Weighted Anderson clusters for the spin-(3/2, ½) Heisenberg cross-coupled ladder

Each cell n ∈ ℤ has spins aₙ and bₙ of lengths 3/2 and ½ (ħ = 1), and

H = Σₙ [aₙ·aₙ₊₁ + bₙ·bₙ₊₁ + 1.5 aₙ·bₙ − 2 (aₙ·bₙ₊₁ + bₙ·aₙ₊₁)].

Bound the ground-state energy per cell, e, by sharing each coupling among its copies in a finite cluster, equally and then optimally.

Gaps and percentage ranges come from the printed, rounded bounds, and the ranges are rounded outwards (lower ends down, upper ends up).

If the translates of K add up to H, then e is at least K's lowest level. All bounds are verified and rounded outwards. On the consecutive sites a₁, b₁, a₂, b₂ (written a₁…b₂), equal shares give

K = a₁·a₂ + b₁·b₂ + (3/4) (a₁·b₁ + a₂·b₂) − 2 (a₁·b₂ + b₁·a₂).

For total spin 0, with a₁ + b₁ of length 1 or 2, the matrix is [[−61/8, −3√15/4], [−3√15/4, 15/8]]. The sectors of K begin at −(23 + 8√31)/8 ≈ −8.443 for total spin 0 (2 multiplets), −7.538 for 1 (4), −5.727 for 2 (4), −3.008 for 3 (3) and 0.625 for 4 (1). So e ≥ −8.443.

On a₁…a₃, equal shares give

K = (1/2) (a₁·a₂ + a₂·a₃) + b₁·b₂ + (3/4) (a₁·b₁ + a₂·b₂) − 2 a₁·b₂ − b₁·a₂ − b₂·a₃.

The lowest sectors of K begin at −6.227 for total spin ½ (8 multiplets), −7.7281 for 3/2 (13), −6.449 for 5/2 (12) and −4.640 for 7/2 (8). So e ≥ −7.729.

The lowest multiplet has ⟨a₁·a₂⟩ = −2.887 and ⟨a₂·a₃⟩ = −2.854; ⟨a₁·b₁⟩ = −1.07 and ⟨a₂·b₂⟩ = −0.98. To first order, moving part of a positive coupling to a copy with a higher mean raises the level. Optimizing and rounding gives

K = 0.5 a₁·a₂ + 0.5 a₂·a₃ + b₁·b₂ + 0.2 a₁·b₁ + 1.3 a₂·b₂ − 2 a₁·b₂ + 0.6 b₁·a₂ − 2.6 b₂·a₃.

The lowest sectors of K begin at −5.855 for total spin ½, −7.6991 for 3/2, −7.675 for 5/2 and −5.560 for 7/2. So e ≥ −7.700. This cluster's −7.698 in the table below uses the shares before rounding.

Matrix-product states of bond dimension χ give e ≤ −7.097 (χ = 2), −7.253 (χ = 4), −7.327 (χ = 8), −7.340 (χ = 16), −7.345 (χ = 32) and −7.346 (χ = 48). For 7 of the 11 clusters tried, picked by their results, the table has the lower bound with equal shares, that level's total spin, and the bound with optimized shares. A gap is the distance to −7.346 as a fraction of |e| ≈ 7.346.

cluster | spins | states | equal shares | total spin | gap | optimized | gap | time
a₁…b₂ | 4 | 64 | −8.443 | 0 | 15% | −8.443 | 15% | 0.01 s
a₁…a₃ | 5 | 256 | −7.729 | 3/2 | 5.2% | −7.698 | 4.8% | 0.05 s
b₁…a₄ | 6 | 512 | −7.642 | 2 | 4.0% | −7.626 | 3.8% | 0.1 s
a₁…a₄ | 7 | 2048 | −7.680 | ½ | 4.5% | −7.606 | 3.5% | 0.3 s
a₁…b₄ | 8 | 4096 | −7.705 | 0 | 4.9% | −7.605 | 3.5% | 2 s
b₁…b₅ | 9 | 8192 | −7.627 | ½ | 3.8% | −7.550 | 2.8% | 3 s
a₁…a₅ | 9 | 16384 | −7.539 | 3/2 | 2.6% | −7.486 | 1.9% | 3 s

So −7.486 ≤ e ≤ −7.346. The lower bound comes from the row a₁…a₅, whose shares are listed below. On a₁…a₄ optimizing gains 0.074. With the rest kept equal, reweighting aₙ·aₙ₊₁ and bₙ·bₙ₊₁ alone recovers 39% of the unrounded gain; aₙ·bₙ alone, 39%; aₙ·bₙ₊₁ and bₙ·aₙ₊₁ alone, 11% (separate gains need not add up).

On a₁…a₅, the rounded shares below, listed from left to right, prove e ≥ −7.486. At the optimum, some state of the lowest level gives all copies of a term one mean. The means are uncertified.

term | copies' means at equal shares | new shares | common mean at the optimum | trial state
aₙ·aₙ₊₁ | −2.90, −2.64, −2.66, −2.92 | 0.276, 0.252, 0.226, 0.246 | −2.746 | −2.670
bₙ·bₙ₊₁ | −0.32, −0.30, −0.31 | 0.009, 0.478, 0.513 | −0.302 | −0.294
aₙ·bₙ | −1.09, −0.98, −0.98, −0.99 | 0.035, 0.309, 0.875, 0.281 | −1.003 | −0.996
aₙ·bₙ₊₁ | 0.74, 0.72, 0.74 | 0.201, −2.368, 0.167 | 0.734 | 0.722
bₙ·aₙ₊₁ | 0.73, 0.72, 0.72, 0.74 | −0.218, 0.226, −2.123, 0.115 | 0.732 | 0.722

The classical energy is −6.625, so fluctuations deepen it by 10.8 to 13.0%. Linear spin-wave theory gives −7.2974, above [−7.486, −7.346].

With coupling J on aₙ·bₙ₊₁ and bₙ·aₙ₊₁, the cluster a₁…a₃ has these rounded best shares. The upper bounds use χ ≤ 16.

J | equal-share bound | shares of aₙ·aₙ₊₁ | aₙ·bₙ | bₙ·aₙ₊₁ | e ≥ | e ≤
−0.5 | −5.514 | 0.55, 0.45 | 0.25, 1.25 | 0.65, −1.15 | −5.477 | −5.202
−1 | −6.249 | 0.5, 0.5 | 0.2, 1.3 | 0.6, −1.6 | −6.216 | −5.907
−3 | −9.216 | 0.5, 0.5 | 0.2, 1.3 | 0.6, −3.6 | −9.191 | −8.792
−4 | −10.708 | 0.5, 0.5 | 0.25, 1.25 | 0.5, −4.5 | −10.686 | −10.254